Flux 0 or π in the Hubbard model on a chain with triangles and three sites per cell

Spin-½ electrons move on an infinite one-dimensional lattice with sites A, B and C in each cell. Each cell's bonds, with the far end's cell offset in brackets, are of five types:
  α: A–B
  β: A–C
  γ: B–C
  δ: C–B(1)
  ζ: C–C(1)
Coordination numbers are 2 for A, 3 for B, and 5 for C.

  H = −Σ_bonds t T_ij + Σ_sites U d_i,

with T_ij = Σ_σ (c†_iσ c_jσ + h.c.), n_i = n_i↑ + n_i↓ and d_i = n_i↑ n_i↓. Here t = 1 and U = 12. In a second model t has the opposite sign on C–B(1), in every cell. Which has the lower ground-state energy per site e, at n = 1/3, 2/3, 1, 4/3 and 5/3 electrons per site?

Bounds are rounded outwards (lower ones down, upper ones up). Gaps come from the printed numbers.

Only the product of signs around a ring matters. The mean diagonal element of the k-th power of the matrix −t_ij sums closed walks of k steps. For k = 2 to 5 it is 10/3, −4, 74/3 and −170/3 in the first model, and 10/3, 0, 58/3 and 10 in the second, so rings of three sites tell them apart.

Lower bounds come from Anderson's argument. In a symmetry-averaged state equivalent terms have equal means, so one cell of H − μ Σ n_i has the same mean as any cluster operator h with the same total coefficient for each type of term. That mean is at least the lowest level of h over all particle numbers. In the second model the symmetries may change signs of c, so within a type a hopping on a reversed bond counts with a minus sign. The coefficients are optimized on the sites C0 A1 B1 C1, and then on C0 A1 B1 C1 A2 B2 C2, there with T_ij and S_i·S_j allowed on further pairs (S_i the spin at i), in 2 s a point. Sites are named by position, so B1 is site B of cell 1. Upper bounds are from matrix-product states of bond dimension up to 56. The gap between the two is given relative to the energy that the upper bound gains over uncorrelated sites, filled at random so as to minimize just the on-site terms.

For the first model at n = 1, with sites numbered from 1 as listed, the coefficients on four sites, at μ = 5.11, round to
  h = −T_23 − T_24 − T_34 − T_13 − T_14 + 12 d_2 + 12 d_3 + 5.7 d_1 + 6.3 d_4 − 5.11 n_2 − 5.11 n_3 − 2.76 n_1 − 2.35 n_4.
With 0, 1, 2, … electrons the lowest levels are about 0.00, −6.84, −12.24, −15.27, −16.593, −13.88, −9.30, −2.66, 5.34. The proved minimum gives e ≥ [−16.5935 + 5.11 × 3]/3 ≥ −0.4212.

For the second, the coefficients on four sites, at μ = 8.24, round to
  h = −T_23 − T_24 − T_34 + T_13 − T_14 + 12 d_2 + 12 d_3 + 5.97 d_1 + 6.03 d_4 − 8.24 n_2 − 8.24 n_3 − 3.76 n_1 − 4.48 n_4.
The levels are about 0.00, −9.66, −17.64, −22.67, −26.126, −25.55, −22.64, −18.48, −13.44. The proved minimum gives e ≥ [−26.1258 + 8.24 × 3]/3 = −0.4686.

The table's other lower bounds, including all those on 7 sites, come from separate certificates that are not shown. Unless stated otherwise, what follows uses the better lower bound in each row.
n | model | lower bound, 4 sites | lower bound, 7 sites | upper bound | uncorrelated sites | gap
1/3 | first | −1.0559 | −0.9586 | −0.8956 | 0 | 7.0%
1/3 | second | −0.7712 | −0.7572 | −0.7526 | 0 | 0.61%
2/3 | first | −1.1884 | −1.0349 | −1.0172 | 0 | 1.7%
2/3 | second | −1.0236 | −0.9773 | −0.9660 | 0 | 1.2%
1 | first | −0.4212 | −0.3003 | −0.2802 | 0 | 7.2%
1 | second | −0.4686 | −0.3175 | −0.2932 | 0 | 8.3%
4/3 | first | 3.1037 | 3.1754 | 3.1968 | 4.0000 | 2.7%
4/3 | second | 2.9109 | 3.0430 | 3.0936 | 4.0000 | 5.6%
5/3 | first | 7.3413 | 7.3767 | 7.4002 | 8.0000 | 3.9%
5/3 | second | 7.1739 | 7.2366 | 7.2993 | 8.0000 | 8.9%

The second energy minus the first lies, at
  n = 1/3: between −0.7572 + 0.8956 = 0.1384 and −0.7526 + 0.9586 = 0.206, so the first model is lower.
  n = 2/3: between −0.9773 + 1.0172 = 0.0399 and −0.9660 + 1.0349 = 0.0689, so the first model is lower.
  n = 1: between −0.3175 + 0.2802 = −0.0373 and −0.2932 + 0.3003 = 0.0071, so these bounds do not decide. The trial energies differ by −0.013.
  n = 4/3: between 3.0430 − 3.1968 = −0.1538 and 3.0936 − 3.1754 = −0.0818, so the second model is lower.
  n = 5/3: between 7.2366 − 7.4002 = −0.1636 and 7.2993 − 7.3767 = −0.0774, so the second model is lower.
The 4-site bounds already decide n = 1/3, 4/3 and 5/3. By continuity the two energies cross between n = 2/3 and 4/3.